Moment hierarchy for the spin-1/2 XYZ model on a modulated simple cubic lattice, J = (0.4, 1), η = 0.5, Δ = 0.2

Spins 1/2 with Pauli matrices X, Y, Z sit on an infinite simple cubic lattice with a periodic pattern of couplings. Its 3D cell has two sites (A1, A2), and A2(1,0,0) is A2 shifted by (1,0,0) cells. Each cell's six bonds form two symmetry classes:
class 1, J₁ = 0.4: A1–A2, A1–A2(1,0,0), A1–A2(1,−1,0) (making sheets)
class 2, J₂ = 1: A1–A2(0,0,−1), A1–A2(0,−1,−1), A1–A2(1,−1,−1) (making sheets)
H = Σ J (XᵢXⱼ + η YᵢYⱼ + Δ ZᵢZⱼ) counts each bond once, with η = 0.5 and Δ = 0.2. Bound the ground-state energy per site, e.

Bounds and proved ranges are rounded outwards (lower ends down, upper ends up). Gaps and percentages come from the printed numbers.

Let x₁, x₂ be the means of ⟨XX⟩ over each class, y₁, y₂ those of ⟨YY⟩ over each class and z₁, z₂ those of ⟨ZZ⟩ over each class. Then e = 0.6 x₁ + 1.5 x₂ + 0.3 y₁ + 0.75 y₂ + 0.12 z₁ + 0.3 z₂. Squares give a first bound. Products are symmetrized, so that anticommuting strings cancel, and a string outside H is bounded by ±1.
Call A1 site 0 and A2, A2(1,0,0), A2(1,−1,0), A2(0,0,−1), A2(0,−1,−1), A2(1,−1,−1) sites 1 to 6, with T₁ = X₀X₁+X₀X₂+X₀X₃, T₂ = X₀X₄+X₀X₅+X₀X₆, T₃ = Y₀Y₁+Y₀Y₂+Y₀Y₃, T₄ = Y₀Y₄+Y₀Y₅+Y₀Y₆, T₅ = Z₀Z₁+Z₀Z₂+Z₀Z₃ and T₆ = Z₀Z₄+Z₀Z₅+Z₀Z₆. For V = 5 + 0.4 T₁ + T₂ + 0.2 T₃ + 0.5 T₄ + 0.1 T₅ + 0.3 T₆,
  0 ≤ V² = 25 + 4T₁ + 10T₂ + 2T₃ + 5T₄ + T₅ + 3T₆ + 0.16 T₁² + 0.8 T₁T₂ + 0.16 T₁T₃ + 0.4 T₁T₄ + 0.08 T₁T₅ + 0.24 T₁T₆ + T₂² + 0.4 T₂T₃ + T₂T₄ + 0.2 T₂T₅ + 0.6 T₂T₆ + 0.04 T₃² + 0.2 T₃T₄ + 0.04 T₃T₅ + 0.12 T₃T₆ + 0.25 T₄² + 0.1 T₄T₅ + 0.3 T₄T₆ + 0.01 T₅² + 0.06 T₅T₆ + 0.09 T₆².
On average T₁ = 3x₁, T₂ = 3x₂, T₃ = 3y₁, T₄ = 3y₂, T₅ = 3z₁, T₆ = 3z₂, T₁² ≤ 9, T₁T₂ ≤ 9, T₁T₃ = −3z₁, T₁T₄ = 0, T₁T₅ = −3y₁, T₁T₆ = 0, T₂² ≤ 9, T₂T₃ = 0, T₂T₄ = −3z₂, T₂T₅ = 0, T₂T₆ = −3y₂, T₃² ≤ 9, T₃T₄ ≤ 9, T₃T₅ = −3x₁, T₃T₆ = 0, T₄² ≤ 9, T₄T₅ = 0, T₄T₆ = −3x₂, T₅² ≤ 9, T₅T₆ ≤ 9 and T₆² ≤ 9, so 11.88 x₁ + 29.1 x₂ + 5.76 y₁ + 13.2 y₂ + 2.52 z₁ + 6z₂ ≥ −48.49.
Multiplying by 5/99 gives e ≥ −2.44899 + R, with the remainder R = 0.03031 x₂ + 0.0091 y₁ + 0.08334 y₂ − 0.00728 z₁ − 0.00304 z₂ (rounded away from zero). Since x₂ ≥ −1, y₁ ≥ −1, y₂ ≥ −1, z₁ ≤ 1 and z₂ ≤ 1, R ≥ −0.13307. So e ≥ −2.5821.

Any state bounds e from above. These repeat a unit along the given cell vectors, perhaps with commuting or disjoint gates on top, so that interval arithmetic can evaluate them on the infinite lattice.
optimized unit | repeated by | e ≤
two unentangled spins | (1,0,0) (0,1,0) (0,0,1) | −2.1 + 10⁻⁶
two spins with 6 commuting gates exp(−iθSᶻSᶻ), one a bond, in local axes | (1,0,0) (0,1,0) (0,0,1) | −2.1639
one 14-site cluster | (2,−1,0) (1,0,2) (0,2,1) | −2.1436
one 14-site cluster joined by three 4-site gates | (1,2,1) (1,0,2) (1,−1,−1) | −2.1586

The matrix ⟨P†Q⟩ over any list of operators is positive semidefinite in every state. A ground state averaged over symmetries keeps its energy, so entries can be equated under translations and 12 point operations, and many vanish or coincide by spin symmetries and time reversal. Optimizing over the remaining entries, or moments, is a semidefinite program, whose dual certificate is verified in interval arithmetic. The list is centred on A1, with 1 included, and reach is the sum of an operator's sites' distances from the centre, in bonds. For example, with A1, A2, A2(0,0,−1), A2(1,0,0) as sites 0 to 3, the matrix's real part includes
P \ Q | X₀ | X₁ | X₂ | iZ₀Y₂ | iZ₀Y₃
X₀ | 1 | x₁ | x₂ | y₂ | y₁
X₁ | x₁ | 1 | ⟨X₁X₂⟩ | 0 | 0
X₂ | x₂ | ⟨X₁X₂⟩ | 1 | −z₂ | 0
iZ₀Y₂ | y₂ | 0 | −z₂ | 1 | ⟨Y₂Y₃⟩
iZ₀Y₃ | y₁ | 0 | 0 | ⟨Y₂Y₃⟩ | 1

rung | operators added (how many) | moments | e ≥ | relative gap to −2.1639 | seconds
1 | X, Y, Z to reach 1 (21); H's own bond strings to reach 1 (18) | 15 | −2.2278 | 3.0% | <0.1
2 | X, Y, Z to reach 2 (75) | 69 | −2.2278 | 3.0% | <0.1
3 | other Pauli strings on bonds to reach 1 (36) | 69 | −2.1832 | 0.89% | <0.1
4 | products of spins two steps apart to reach 2 (297) | 1026 | −2.1752 | 0.52% | 1
5 | three-spin products to reach 2 (405) | 1026 | −2.1692 | 0.24% | 0.9
6 | H's own bond strings to reach 3 (108); other Pauli strings on bonds to reach 3 (216) | 3675 | −2.1671 | 0.15% | 15
Three-spin products live on connected triples.

Starting from rung 5's −2.1692, each group of operators is either dropped or extended by one shell, and the extensions' gains were used to choose rung 6:
operators | e ≥ if dropped | next reach (how many) | moments | e ≥ if extended
X, Y, Z | −2.1692 | not run | – | –
H's own bond strings | −2.1692 | 3 (108) | 2217 | −2.1681
other Pauli strings on bonds | −2.1692 | 3 (216) | 2580 | −2.1671
products of spins two steps apart | −2.1774 | not run | – | –
three-spin products | −2.1752 | not run | – | –
Dropping products of spins two steps apart costs most, 0.0082 or 155% of that rung's gap. Of the extensions that were run, that of other Pauli strings on bonds gains most, 0.0021 or 40% of that rung's gap. Adding other Pauli strings on bonds gained 0.0446 at first, but none of that is lost by dropping them now.

Rung 6 raises the −2.5821 worked out above to −2.1671, with a separate certificate that isn't printed. So −2.1671 ≤ e ≤ −2.1639, which is 0.0639 to 0.0671 below the unentangled state's −2.1. Diagonalizing 16 sites with periods (2,−1,1) (1,1,0) (0,2,2) gives an uncertified −2.1672, which the lower bound rules out for the infinite lattice. Minimizing and maximizing a mean under rung 5 and e ≤ −2.1639 bounds it too.
symmetry-averaged mean | rung 6, uncertified | best trial state | proved range
x₁ | −0.958 | −0.964 | −0.978 to −0.925
x₂ | −0.969 | −0.973 | −0.984 to −0.946
y₁ | −0.043 | −0.035 | not run
y₂ | −0.117 | −0.106 | not run
z₁ | −0.038 | −0.035 | not run
z₂ | −0.111 | −0.106 | −0.153 to −0.081
XX on A1–A1(1,0,0) (2 steps) | 0.957 | not run | 0.925 to 0.977
XX on A1–A1(0,0,1) (2 steps) | 0.957 | not run | 0.925 to 0.977
XX on A1–A2(0,1,0) (3 steps) | −0.956 | not run | −0.994 to −0.887
XX on A1–A2(1,0,1) (3 steps) | −0.957 | not run | not run
XX on A1–A1(1,1,0) (4 steps) | 0.963 | not run | not run

At other values of Δ, rung 5 and a state with commuting gates, its repeating unit and angles chosen afresh for each row, give these bounds, beside some of the rung's uncertified means:
Δ | e ≥ | e ≤ | relative gap | z₁ | z₂ | XX on A1–A1(1,0,0)
−0.4 | −2.1015 | −2.1013 | 0.0095% | −0.01 | −0.02 | 1.00
−0.2 | −2.1129 | −2.1119 | 0.047% | −0.02 | −0.05 | 0.99
0 | −2.1353 | −2.1329 | 0.11% | −0.03 | −0.08 | 0.98
0.4 | −2.2154 | −2.2045 | 0.49% | −0.06 | −0.15 | 0.92
0.6 | −2.2764 | −2.2539 | 1.0% | −0.08 | −0.20 | 0.88
1 | −2.5050 | −2.3765 | 5.4% | −0.46 | −0.57 | 0.44